Ground-state energy of soft matter in 7 dimensions with the flat-topped repulsion exp(−(r/1.08)⁴)

Identical classical particles lie in 7 dimensions at mean density 1, with the pair energy v(r) = exp(−(r/1.08)⁴). They may coincide. Bound e₀, the infimum of the energy per particle e over all periodic configurations, with any cell and any number of particles in it.

Bounds are rounded outwards (lower ones down, upper ones up). Unless stated otherwise, gaps come from the printed bounds, and shares of the gap are rounded so that they add up.

Poisson summation gives, for any smooth and rapidly falling radial h,
e = [ĥ(0) − h(0)]/2 + ½ Σ n (v − h)(r) + ½ Σ m ĥ(k),
where n is the mean number of partners at distance r, m ≥ 0 is the Bragg intensity at |k| > 0 (1 for each reciprocal vector of a lattice), and transforms use exp(−2πik·x). The first term is Cohn and Kumar's bound if h ≤ v and ĥ ≥ 0. Numerically v̂(0) = 13.02, and v̂ dips to −0.072 at k = 1.08, so h = v isn't allowed. The E₇* crystal has its first Bragg shell at 1.346, and putting that at the dip would take (1.346/1.08)⁷ = 4.7 particles per site.

The best trial crystal from a wider scan, and four of its rivals, with each pair on a site costing v(0) = 1. Both v and e use the unrounded r, and e covers all shells, with the tail bounded.
crystal | per site | first three r (n) on other sites | v(r) | e, at most
D₇⁺ | 4 | 1.613 (256), 1.724 (336), 2.361 (1792) | 0.00694, 0.00152, 1.2×10⁻¹⁰ | 2.643
D₇⁺ | 5 | 1.665 (320), 1.78 (420), 2.437 (2240) | 0.00353, 0.000627, 5.5×10⁻¹² | 2.697
E₇ | 4 | 1.641 (504), 2.32 (3024), 2.842 (8288) | 0.00486, 5.6×10⁻¹⁰, <10⁻¹² | 2.726
E₇ | 5 | 1.694 (630), 2.395 (3780), 2.934 (10360) | 0.00236, 3.1×10⁻¹¹, <10⁻¹² | 2.743
E₇* | 4 | 1.569 (224), 1.811 (504), 2.396 (2304) | 0.0117, 0.000366, 3.0×10⁻¹¹ | 2.898

A certificate of degree 3. With x = 0.6πr² and y = πk²/0.6, the transform takes x, x², x³ times e⁻ˣ to 3.5 − y, 15.75 − 9y + y², 86.625 − 74.25y + 16.5y² − y³ times 0.6^(−7/2) e⁻ʸ. So
h = (0.996 + 0.149x + 0.0143x² − 0.0108x³) e⁻ˣ has
ĥ = 0.6^(−7/2) (0.807175 + 0.5242y − 0.1639y² + 0.0108y³) e⁻ʸ.
Interval arithmetic proves h ≤ v and ĥ ≥ 0. It's nearly tight at r = 0 (v = 1.000, h = 0.9960), r = 1.7 (v = 0.002157, h = 0.002094) and k = 1.25 (ĥ = 6.6×10⁻⁵). With ĥ(0) = 4.8243 it gives e₀ ≥ 1.91.

Higher degrees, verified in the same way, with the best of five widths. Gaps are relative to the upper bound. The shells (uncertified) are the first with a weight over 0.001 in the relaxed optimum, the cheapest n, m ≥ 0 that obey Poisson's formula to that degree. No configuration need have them.
degree | x/πr² | r (n) | k (m) | lower bound | gap | seconds (for that width)
3 | 0.6 | 0 (2.15), 1.695 (762) | 1.253 (338) | 1.953 | 26% | 0.06
7 | 0.6 | 0 (2.99), 1.679 (632), 2.508 (6962) | 1.131 (160), 1.716 (2298) | 2.413 | 8.7% | 0.07
15 | 0.5 | 0 (3.21), 1.678 (612), 2.426 (4509) | 1.113 (146), 1.611 (1084) | 2.506 | 5.2% | 0.07
27 | 1 | 0 (3.21), 1.678 (610), 2.42 (4351) | 1.112 (145), 1.605 (1033) | 2.511 | 5.0% | 0.2
41 | 1.5 | 0 (3.21), 1.678 (610), 2.42 (4344) | 1.112 (145), 1.605 (1031) | 2.511 | 5.0% | 0.3
So 2.511 ≤ e₀ ≤ 2.643.

The gap, from unrounded values, shell by shell in the best trial state:
shell | n or m | share of gap
r = 0 | 3 | under 0.1%
r = 1.613 | 256 | 52.8%
r = 1.724 | 336 | 17.4%
k = 1.085 | 64 | 7.8%
k = 1.16 | 84 | 16.4%
k = 1.589 | 448 | 0.4%
Farther shells supply 5.2%.

The last h also proves e₀ ≥ 3.011ρ − 0.5 at every density ρ. If no two particles are closer than r₀, h ≤ v is only needed beyond it, and degree 41 gives e ≥ 2.539 for r₀ = 0.1, e ≥ 2.622 for r₀ = 0.2 and e ≥ 2.765 for r₀ = 0.3. So no configuration that keeps all particles 0.3 apart can reach e₀.